Ground-state conditions that use the Hamiltonian: 6 electrons in 5 orbitals of the molecule C[SiH2]C(F)F with its Si–C3 bond stretched to 3.35 Å

The molecule C₂H₆F₂Si (SMILES C[SiH2]C(F)F, with its heavy atoms numbered from the left), with its Si–C3 bond stretched from 1.94 to 3.35 Å. Bond lengths in Å: Si–H9 1.46. We keep 6 electrons in 5 localized RHF/6-31G orbitals, and freeze the other 44. Filled in the mean field: 1 = σ(Si–C3), 2 = p(F4), 3 = σ(Si–H9). Empty: 4 = σ*(Si–C3), 5 = σ*(Si–H9).

H = Σ h_pq E_pq + ½ Σ (pq|rs)(E_pq E_rs − δ_qr E_ps), where E_pq = a_p†a_q + b_p†b_q, and a and b annihilate up and down electrons. Our bounds are for this finite model, defined by these rounded integrals, with h_pq = h_qp, (pq|rs) = (qp|rs) = (rs|pq) and all others zero. Repulsion integrals under 4 were replaced by their mean field. All energies are in millihartree.
h11 = −1806, h22 = −2292, h33 = −1826, h44 = −1457, h55 = −1168, h12 = 80, h13 = −26, h14 = 134, h15 = −16, h23 = −2, h24 = 50, h25 = −2, h34 = −53, h35 = 21, h45 = −110
(11|11) = 465, (11|22) = 263, (11|33) = 200, (11|44) = 337, (11|55) = 210, (22|22) = 885, (22|33) = 127, (22|44) = 214, (22|55) = 130, (33|33) = 567, (33|44) = 274, (33|55) = 503, (44|44) = 331, (44|55) = 277, (55|55) = 485
(13|13) = 6, (14|14) = 112, (15|15) = 10, (24|24) = 14, (34|34) = 20, (35|35) = 126, (45|45) = 20
(11|12) = −10, (11|13) = 10, (11|14) = −113, (11|15) = −17, (11|24) = 8, (11|34) = 17, (11|35) = 23, (11|45) = 27, (22|12) = −14, (22|13) = 4, (22|14) = −68, (22|15) = −9, (22|24) = −86, (22|25) = −12, (22|34) = 9, (22|35) = 7, (22|45) = 18, (33|12) = 9, (33|13) = −11, (33|14) = 61, (33|15) = 32, (33|24) = 16, (33|25) = 7, (33|35) = −81, (33|45) = −10, (44|13) = 6, (44|14) = −14, (44|24) = 13, (44|34) = 5, (44|35) = 37, (44|45) = 8, (55|12) = 9, (55|13) = −8, (55|14) = 59, (55|15) = 28, (55|24) = 16, (55|25) = 6, (55|35) = −78, (55|45) = −9
(12|14) = 13, (13|34) = 9, (13|35) = 14, (13|45) = 9, (14|15) = 18, (14|24) = 7, (14|35) = 13, (14|45) = −11, (15|34) = 7, (15|35) = −8, (15|45) = 6, (24|35) = 4, (34|45) = 17, (35|45) = 6

We want to raise a lower bound on the energy E of the lowest singlet by using that it is an eigenstate, and not just any state. The variational 2-RDM (two-electron reduced density matrix) lower bound, or bootstrap, is a semidefinite program. Its unknowns are the one- and two-body moments (expectation values), and it minimizes ⟨H⟩ under conditions that the true state meets. The moments that it finds, the minimizer, need not be those of any state. They can be taken real, and averaged over spin rotations. They obey the sum rules ⟨N⟩ = 6, ⟨E_pq N⟩ = 6⟨E_pq⟩ and ⟨S²⟩ = 0, with ⟨b_p†a_q S₊⟩ = 0 since S₊ = Σ a_p†b_p annihilates a singlet. The usual conditions are ⟨O†O⟩ ≥ 0 for every O that removes two electrons (the P condition), adds two (Q) or moves one (G), and each splits into a singlet and a triplet block by the spin of O. We first tried the removal, attachment and spin-flip conditions below on top of P, Q and G, with thresholds just under the exact ones, but together they closed under 1% of the gap. So, to give them more to do, we start with P and G alone. At each step we try further conditions, going on to larger ones, up to a limit, if none gains much. We shortlist them by their results, and from that list keep the cheapest that gains at least half as much as the best.

For orbital 1, say, α1 = a1†a1, β1 = b1†b1, α1′ = 1 − α1, n1 = E11, m1 = 2 − n1, S1 is its spin, and z1 and s1 project on zero and single occupation. A configuration lists the number of electrons in each orbital. The upper bound comes from a trial state, here the lowest singlet eigenvector, at −7622.376. Its main configurations, with their weights rounded down, are 22200 93.4%, 02220 4.2%, 22002 0.88%, 12210 0.73%, 02211 0.24%, 11220 0.19%. Numbers are computed in floating point unless they are called proved. Proved bounds are rounded outwards. Unproved energies and gains can be off by 1 in their last digit, as we round them so that they add up. Working uses the printed numbers, an expectation value given without working uses the unrounded moments, and a 0 may be a small number rounded.

If O takes the state into sectors whose energies are all at least E + Δ, then ⟨O†[H, O]⟩ ≥ Δ⟨O†O⟩. With O a combination of single annihilators (removal) or creators (attachment), this is a matrix condition on the two-body moments, as in the extended Koopmans theorem. For spin flips, O is a combination of the a_p†b_q, and we add the same inequality for O†, which cancels the three-body terms.

We need proved thresholds Δ. The trial state proves E ≤ −7622.375, and P, Q and G prove these bounds on the neighbouring sectors, all rounded outwards.
Removing an electron gives a doublet, at least −7237.167. So removal energies are at least −7237.167 − (−7622.375) ≥ 385.
Adding an electron gives a doublet, at least −7563.266. So attachment energies are at least −7563.266 − (−7622.375) ≥ 59.
Flipping a spin gives a triplet, at least −7500.641. So spin-flip energies are at least −7500.641 − (−7622.375) ≥ 121.

Step 1. P and G give −7627.732, which leaves a gap of 5.356. We show a few of the moments, rounded, in units of 10⁻⁴. We mostly pick ones that differ a lot from the trial state's, or that a test below depends on.
moment | meaning | trial state | minimizer
m2 | holes in p(F4) | 25 | 272
z2 | p(F4) empty | 1 | −116
m2m3 | holes in p(F4) times holes in σ(Si–H9) | 1 | 53
m3n4 | holes in σ(Si–H9) times electrons in σ*(Si–C3) | 35 | 522
S1·S2 | spin correlation of σ(Si–C3) and p(F4) | −15 | −293
E41² | a pair from σ(Si–C3) to σ*(Si–C3) | −4014 | −4188
E43² | a pair from σ(Si–H9) to σ*(Si–C3) | −254 | −2041
Against the trial state, the minimizer changes the terms of H that move no electrons by +4.14. Among the others, it saves most on moving a pair from σ(Si–H9) to σ*(Si–C3) (−3.58), then a pair from σ(Si–C3) to σ*(Si–C3) (−1.95).
With K = n4 + n5 electrons excited, ⟨K(K − 1)⟩/⟨K⟩ would be 1 for double excitations alone. It is 0.97 in the trial state and 1.12 in the minimizer, whose excitations come in larger bunches.

The largest Δ at which each condition holds in the trial state is 394 for removal, 63 for attachment and 125 for spin flips, and in the minimizer 393, 69 and 21. That leaves out the eigenvectors of the right-hand side's matrix with eigenvalues under 0.0001.

At each step we search separately for broken removal, attachment and spin-flip inequalities, and reserve up to two numbered tests for them in this step, and up to one in each later step, even if other kinds of test promise more. To find the other numbered tests, we scan thousands of simple inequalities at the minimizer, and pick a few that it breaks, favouring short ones with a large estimated gain.

(1) This tests the energy of flipping a spin in p(F4), with O = a2†b2. We write out the commutator's largest terms, with the moments as plain numbers, and add the others last.
⟨[O†, [H, O]]⟩ = ⟨−74 E21 − 7 E41E42 − 10 E21m1 − 7 E41E24 − 86 E42m2 − 16 E42n5 − 13 E21E41 + …⟩ = −74(−0.0225) − 7(−0.0679) − 10(−0.0207) − 7(0.0227) − 86(−0.0018) − 16(−0.0052) − 13(0.0058) + (−0.02) ≈ 2.33
⟨O†O + OO†⟩ = ⟨m2 − 2 z2⟩ = 0.0504
With Δ = 121, ⟨[O†, [H, O]]⟩ − Δ⟨O†O + OO†⟩ = 2.33 − 121(0.0504) ≈ −3.77, which is impossible. The trial state gives 1.33. Mixing in 3.77/5.1 ≈ 74% of the trial state would repair it, so alone it can close at most that much of the gap.

(2) X = α2′ + β2′ + α3′ takes integer values, so X(X − 1) ≥ 0.
⟨½X(X − 1)⟩ = ⟨α2′β2′ + α2′α3′ + β2′α3′⟩ = −116 + (−8) + 35 = −89, which is impossible. The trial state gives 1.8.

Erdahl's T1 condition is ⟨O†O + OO†⟩ ≥ 0 for any sum O of products of three annihilators. The three-body terms cancel. Braces limit O to some orbitals. Three sets in braces give the orbitals for each of O's three factors. Doublet or quartet limits O to that spin.
A condition's cost is its number of Lagrange multipliers: one for an equation or inequality, and r(r + 1)/2 for each spin block with r rows, which makes 1000 for P, Q and G. Its least eigenvalue is that of its matrix at the current minimizer, in the moments' units, with a row for each distinct product of operators. Its gain is the rise in the bound when we add it and solve again.
To search for good orbitals for a type of condition, we estimate the gains of many choices, solve with up to three of the most promising, and list the best. Other candidates may just take the orbitals of a numbered test. In all we solve with 12 conditions, and list 9.
condition | cost | least eigenvalue | gain
(2) alone | 1 | – | 0.931
(1) alone | 1 | – | 1.164
T1 on {1,4} | 3 | −36 | 0.320
attachment energies ≥ 59 | 15 | – | 0.000
removal energies ≥ 385 | 15 | – | 0.000
doublet T1 on {3,4}{3,4}{4,5} | 21 | −109 | 2.829
triplet Q | 55 | −70 | 1.834
singlet Q | 120 | −387 | 4.485
spin-flip energies ≥ 121 | 325 | – | 2.283
We keep doublet T1 on {3,4}{3,4}{4,5}, and the gap falls to 2.527.

Step 2.
moment | meaning | trial state | minimizer
m2 | holes in p(F4) | 25 | 150
z2 | p(F4) empty | 1 | −48
S1·S2 | spin correlation of σ(Si–C3) and p(F4) | −15 | −108
S1·S3 | spin correlation of σ(Si–C3) and σ(Si–H9) | −6 | 22
E53² | a pair from σ(Si–H9) to σ*(Si–H9) | −1928 | −2014

(3) This tests the energy of flipping a spin in σ(Si–C3) and p(F4), with O = −a1†b2 − a2†b1 + 6 a2†b2.
⟨[O†, [H, O]]⟩ = ⟨−1428 E21 + (2522/3) E21n4 − 1564 E21m1 − 238 m1 − 56 E41² − 524 z1 + 336 E41E42 + …⟩ = −1428(−0.0207) + (2522/3)(−0.0347) − 1564(−0.0177) − 238(0.1027) − 56(−0.4064) − 524(0.0418) + 336(−0.0582) + 41.75 ≈ 26.68
⟨O†O + OO†⟩ = ⟨m1 + 37 m2 − 72 z2 − m1m2 + (4/3) S1·S2 + 12 E21 − 24 m2E21 − 2 E21²⟩ = 0.7134
With Δ = 121, ⟨[O†, [H, O]]⟩ − Δ⟨O†O + OO†⟩ = 26.68 − 121(0.7134) ≈ −59.64, which is impossible. The trial state gives 1.08.

(4) The spin of σ(Si–C3) can couple to σ(Si–H9) only while that holds one electron, and S1·S3 is −¾ in a singlet and ¼ in a triplet. So S1·S3 ≤ ¼ s3.
⟨¼ s3 − S1·S3⟩ = ¼(16) − 22 = −18, which is impossible. The trial state gives 7.8. So alone it can close at most 18/25.8 ≈ 70% of the gap.

The stability condition is ⟨[O†, [H, O]]⟩ ≥ 0 for every combination O of the E_pq, which keeps N and S and so can't lower the energy.
We solve with 14 conditions, and list 11.
condition | cost | least eigenvalue | gain
(3) alone | 1 | – | 0.495
(4) alone | 1 | – | 0.049
T1 on {1,2} | 3 | 9348 | 0.000
attachment energies ≥ 59 | 15 | – | 0.000
removal energies ≥ 385 | 15 | – | 0.000
(4) for every choice of orbitals | 20 | – | 0.049
doublet T1 on {1}{4,5}{1,4,5} | 21 | −22 | 0.103
triplet Q | 55 | −20 | 0.449
singlet Q | 120 | −232 | 1.730
spin-flip energies ≥ 121 | 325 | – | 0.569
stability condition | 325 | – | 0.000
We keep singlet Q, and the gap falls to 0.797.

Step 3. The unit is now 10⁻⁵.
moment | meaning | trial state | minimizer
z3 | σ(Si–H9) empty | 962 | 1053
m1m3 | holes in σ(Si–C3) times holes in σ(Si–H9) | 273 | 713
m2n4 | holes in p(F4) times electrons in σ*(Si–C3) | 472 | 494
m3n4 | holes in σ(Si–H9) times electrons in σ*(Si–C3) | 349 | 854
E53² | a pair from σ(Si–H9) to σ*(Si–H9) | −19280 | −19685

T2 is like T1, but for products of a creator followed by two annihilators.
(5) This tests the amplitude for moving two electrons from σ(Si–H9) and σ*(Si–C3) to σ(Si–C3) and σ*(Si–H9) with the T2 operators u = b3†a3a5 and v = b1†a3a4, writing (u,v) for ⟨u†v + vu†⟩.
(u,u) = ⟨α3β3′α5 + α3′β3α5′⟩ = ⟨α3′ − α3′β3′ − α3′α5 + β3′α5⟩ = 1059 − 1053 − 1031 + 1028 = 3
(v,v) = ⟨β1′α3α4 + β1α3′α4′⟩ = ⟨α3′ − β1′α3′ + β1′α4 − α3′α4⟩ = 1059 − 181 + 4566 − 213 = 5231
(u,v) = ⟨−a5†b1†b3a4⟩ = 561
For O = 14u − v, (O,O) = 196(3) + 5231 − 28(561) = −9889, which is impossible. The trial state gives 3194. So alone it can close at most 9889/13083 ≈ 76% of the gap.

(6) This tests the amplitude for moving an electron from σ*(Si–C3) to σ*(Si–H9) with the Q operators u = b2†b4†, v = b1†b2† and w = b2†b5†.
⟨u†u⟩ = ⟨β2′β4′⟩ = ⟨β2′ − β2′β4⟩ = 131 − 130 = 1
⟨v†v⟩ = ⟨β1′β2′⟩ = −1, which is already impossible
⟨w†w⟩ = ⟨β2′β5′⟩ = ⟨β2′ − β2′β5⟩ = 131 − 9 = 122
⟨u†v⟩ = ⟨b4†b1β2′⟩ = −1
⟨u†w⟩ = ⟨−b5†b4β2′⟩ = −18
⟨v†w⟩ = ⟨b5†b1β2′⟩ = −7
For O = 6u + 5v + w, ⟨O†O⟩ = 36(1) + 25(−1) + 122 + 60(−1) + 12(−18) + 10(−7) = −213, which is impossible. The trial state gives 12.6.

We solve with 12 conditions, and list 8.
condition | cost | least eigenvalue | gain
(5) alone | 1 | – | 0.150
(6) alone | 1 | – | 0.014
T1 on {1,2} | 3 | 94338 | 0.000
removal energies ≥ 385 | 15 | – | 0.000
attachment energies ≥ 59 | 15 | – | 0.000
doublet T1 on {3}{1,4}{3,5} | 21 | −105 | 0.191
triplet Q | 55 | −28 | 0.021
spin-flip energies ≥ 121 | 325 | – | 0.000
The last addition has cut the gain of triplet Q from 0.449 to 0.021. We keep (5) alone, and the gap falls to 0.647.

Step 4.
moment | meaning | trial state | minimizer
z3 | σ(Si–H9) empty | 962 | 1023
m1m3 | holes in σ(Si–C3) times holes in σ(Si–H9) | 273 | 634
m2n4 | holes in p(F4) times electrons in σ*(Si–C3) | 472 | 492
m3n4 | holes in σ(Si–H9) times electrons in σ*(Si–C3) | 349 | 762
E51E43 | electrons from σ(Si–C3) to σ*(Si–H9) and from σ(Si–H9) to σ*(Si–C3) | −2427 | −3482
Against the trial state, the minimizer changes the terms of H that move no electrons by +0.96. Among the others, it saves most on moving two electrons from σ(Si–C3) and σ(Si–H9) to σ*(Si–C3) and σ*(Si–H9) (−0.41), then a pair from σ(Si–H9) to σ*(Si–C3) (−0.33), then a pair from σ(Si–H9) to σ*(Si–H9) (−0.31).

(7) This tests the amplitude for moving two electrons from σ(Si–H9) and σ*(Si–C3) to σ(Si–C3) and σ*(Si–H9) with the T2 operators u = b3†a3a4, v = b1†a3a5, w = b3†a1a5 and x = b1†a3a4.
(u,u) = ⟨α3β3′α4 + α3′β3α4′⟩ = ⟨α3′ − α3′β3′ − α3′α4 + β3′α4⟩ = 40
(v,v) = ⟨β1′α3α5 + β1α3′α5′⟩ = ⟨α3′ − β1′α3′ + β1′α5 − α3′α5⟩ = 160
(w,w) = ⟨α1β3′α5 + α1′β3α5′⟩ = ⟨α1′ − α1′β3′ − α1′α5 + β3′α5⟩ = 5628
(x,x) = ⟨β1′α3α4 + β1α3′α4′⟩ = ⟨α3′ − β1′α3′ + β1′α4 − α3′α4⟩ = 5245
(u,v) = ⟨−a5†b3†b1a4⟩ = −7
(u,w) = ⟨a1†a5†a4a3⟩ = −497
(u,x) = ⟨b3†b1α3′ − b3†b1α4⟩ = −2
(v,w) = ⟨−a3†b3†b1a1⟩ = −581
(v,x) = ⟨a5†a4β1′ − a5†a4α3′⟩ = 731
(w,x) = 0
For O = 18u + 15v + 3w − 2x, (O,O) = 324(40) + 225(160) + 9(5628) + 4(5245) + 540(−7) + 108(−497) − 72(−2) + 90(−581) − 60(731) − 12(0) = −32870, which is impossible. The trial state gives 9055. So alone it can close at most 32870/41925 ≈ 78% of the gap.

(8) This tests the amplitude for moving an electron from σ(Si–C3) to p(F4) with the Q operators u = b1†b2†, v = b2†b4† and w = b1†b4†.
⟨u†u⟩ = ⟨β1′β2′⟩ = −1, which is already impossible
⟨v†v⟩ = ⟨β2′β4′⟩ = ⟨β2′ − β2′β4⟩ = 130 − 129 = 1
⟨w†w⟩ = ⟨β1′β4′⟩ = ⟨β1′ − β1′β4⟩ = 5089 − 4926 = 163
⟨u†v⟩ = ⟨b4†b1β2′⟩ = −1
⟨u†w⟩ = ⟨−b4†b2β1′⟩ = 2
⟨v†w⟩ = ⟨−b2†b1 + b2†b1β4⟩ = −(−788) + (−769) = 19
For O = 7u + 7v − w, ⟨O†O⟩ = 49(−1) + 49(1) + 163 + 98(−1) − 14(2) − 14(19) = −229, which is impossible. The trial state gives 6.2.

We solve with 17 conditions, and list 11.
condition | cost | least eigenvalue | gain
(8) alone | 1 | – | 0.008
(7) alone | 1 | – | 0.162
T1 on {1,2} | 3 | 94341 | 0.000
(7) with any coefficients | 10 | −59 | 0.168
attachment energies ≥ 59 | 15 | – | 0.000
removal energies ≥ 385 | 15 | – | 0.000
doublet T1 on {3}{1,4}{3,5} | 21 | −48 | 0.044
T1 on {3,4,5} | 37 | −47 | 0.298
quartet T2 on {3,4,5} | 45 | −46 | 0.131
triplet Q | 55 | −27 | 0.016
spin-flip energies ≥ 121 | 325 | – | 0.000
We keep (7) alone, and the gap falls to 0.485.

Step 5.
moment | meaning | trial state | minimizer
m1m3 | holes in σ(Si–C3) times holes in σ(Si–H9) | 273 | 477
m2n4 | holes in p(F4) times electrons in σ*(Si–C3) | 472 | 503
m3n4 | holes in σ(Si–H9) times electrons in σ*(Si–C3) | 349 | 577
E13E54 | electrons from σ(Si–H9) to σ(Si–C3) and from σ*(Si–C3) to σ*(Si–H9) | −1401 | −1988
E51E43 | electrons from σ(Si–C3) to σ*(Si–H9) and from σ(Si–H9) to σ*(Si–C3) | −2427 | −3529

(9) This tests the amplitude for moving an electron from σ(Si–C3) to p(F4) with the Q operators u = b2†b4† and v = b1†b4†.
⟨u†u⟩ = ⟨β2′β4′⟩ = ⟨β2′ − β2′β4⟩ = 134 − 133 = 1
⟨v†v⟩ = ⟨β1′β4′⟩ = ⟨β1′ − β1′β4⟩ = 5123 − 4962 = 161
⟨u†v⟩ = ⟨−b2†b1 + b2†b1β4⟩ = −(−797) + (−770) = 27
For O = 7u − v, ⟨O†O⟩ = 49(1) + 161 − 14(27) = −168, which is impossible. The trial state gives 6.1.

(10) This tests the amplitude for moving two electrons from σ(Si–H9) and σ*(Si–C3) to σ(Si–C3) and σ*(Si–H9) with the T2 operators u = b3†a3a5, v = b3†a1a4, w = b1†a3a4 and x = b3†a1a5.
(u,u) = ⟨α3β3′α5 + α3′β3α5′⟩ = ⟨α3′ − α3′β3′ − α3′α5 + β3′α5⟩ = 45
(v,v) = ⟨α1β3′α4 + α1′β3α4′⟩ = ⟨α1′ − α1′β3′ − α1′α4 + β3′α4⟩ = 165
(w,w) = ⟨β1′α3α4 + β1α3′α4′⟩ = ⟨α3′ − β1′α3′ + β1′α4 − α3′α4⟩ = 5313
(x,x) = ⟨α1β3′α5 + α1′β3α5′⟩ = ⟨α1′ − α1′β3′ − α1′α5 + β3′α5⟩ = 5713
(u,v) = ⟨a3†a5†a4a1⟩ = −10
(u,w) = ⟨−a5†b1†b3a4⟩ = 502
(u,x) = ⟨−a3†a1 + a3†a1β3′ + a3†a1α5⟩ = 34
(v,w) = ⟨−a3†b3†b1a1⟩ = −456
(v,x) = ⟨−a5†a4α1′ + a5†a4β3′⟩ = −823
(w,x) = 0
For O = 20u − 15v − 3w − 2x, (O,O) = 400(45) + 225(165) + 9(5313) + 4(5713) − 600(−10) − 120(502) − 80(34) + 90(−456) + 60(−823) + 12(0) = −21586, which is impossible. The trial state gives 6093. So alone it can close at most 21586/27679 ≈ 78% of the gap.

We solve with 13 conditions, and list 10.
condition | cost | least eigenvalue | gain
(9) alone | 1 | – | 0.010
(10) alone | 1 | – | 0.097
T1 on {1,2} | 3 | 94281 | 0.000
doublet T1 on {3}{5}{1,3,4} | 15 | −41 | 0.036
removal energies ≥ 385 | 15 | – | 0.000
attachment energies ≥ 59 | 15 | – | 0.000
T1 on {3,4,5} | 37 | −42 | 0.181
triplet Q | 55 | −39 | 0.035
(9) for every choice of orbitals | 60 | – | 0.010
spin-flip energies ≥ 121 | 325 | – | 0.000
The last addition has raised the gain of triplet Q from 0.016 to 0.035. We keep (10) alone, and the gap falls to 0.388.

How much does the threshold matter? The least spin-flip energy, from the sectors' lowest eigenvalues, is 125.4. We impose the spin-flip condition with several thresholds, valid or not.
Δ | bound at the start | with our other additions
71 | −7626.450 | −7622.764
121 | −7625.449 | −7622.764
130 | −7624.524 | −7616.710
175 | over 100 above the trial state | over 100 above the trial state
225 | over 100 above the trial state | over 100 above the trial state
From Δ = 130 on, a result lies above the trial state's −7622.376. So a threshold that is only guessed can give a false bound.

T2′ extends T2 by letting each of its two squares add its own single annihilators, on any of the same orbitals, to O.
Our five additions cost 144. Leaving out each addition in turn would lose 0.002, 2.139, 0.000, 0.030 and 0.097. So (5) could now be dropped. For comparison, P, Q and G leave 0.849 alone, or 0.000 with all of T2′.

For the conditions that we kept, the Lagrange multipliers write H as a constant plus terms with nonnegative expectation values (a sum-of-squares certificate, too long to print). Rounding them and the trial state, checking in exact arithmetic and rounding the result outwards proves −7622.764 ≤ E ≤ −7622.375.
Evaluating the certificate in the trial state shows where the remaining gap is, rounded so as to add up: 0.069 in P, 0.186 in G, 0.005 in doublet T1 on {3,4}{3,4}{4,5}, 0.051 in singlet Q, 0.031 in (7) and 0.046 in (10). The other condition has under 0.001.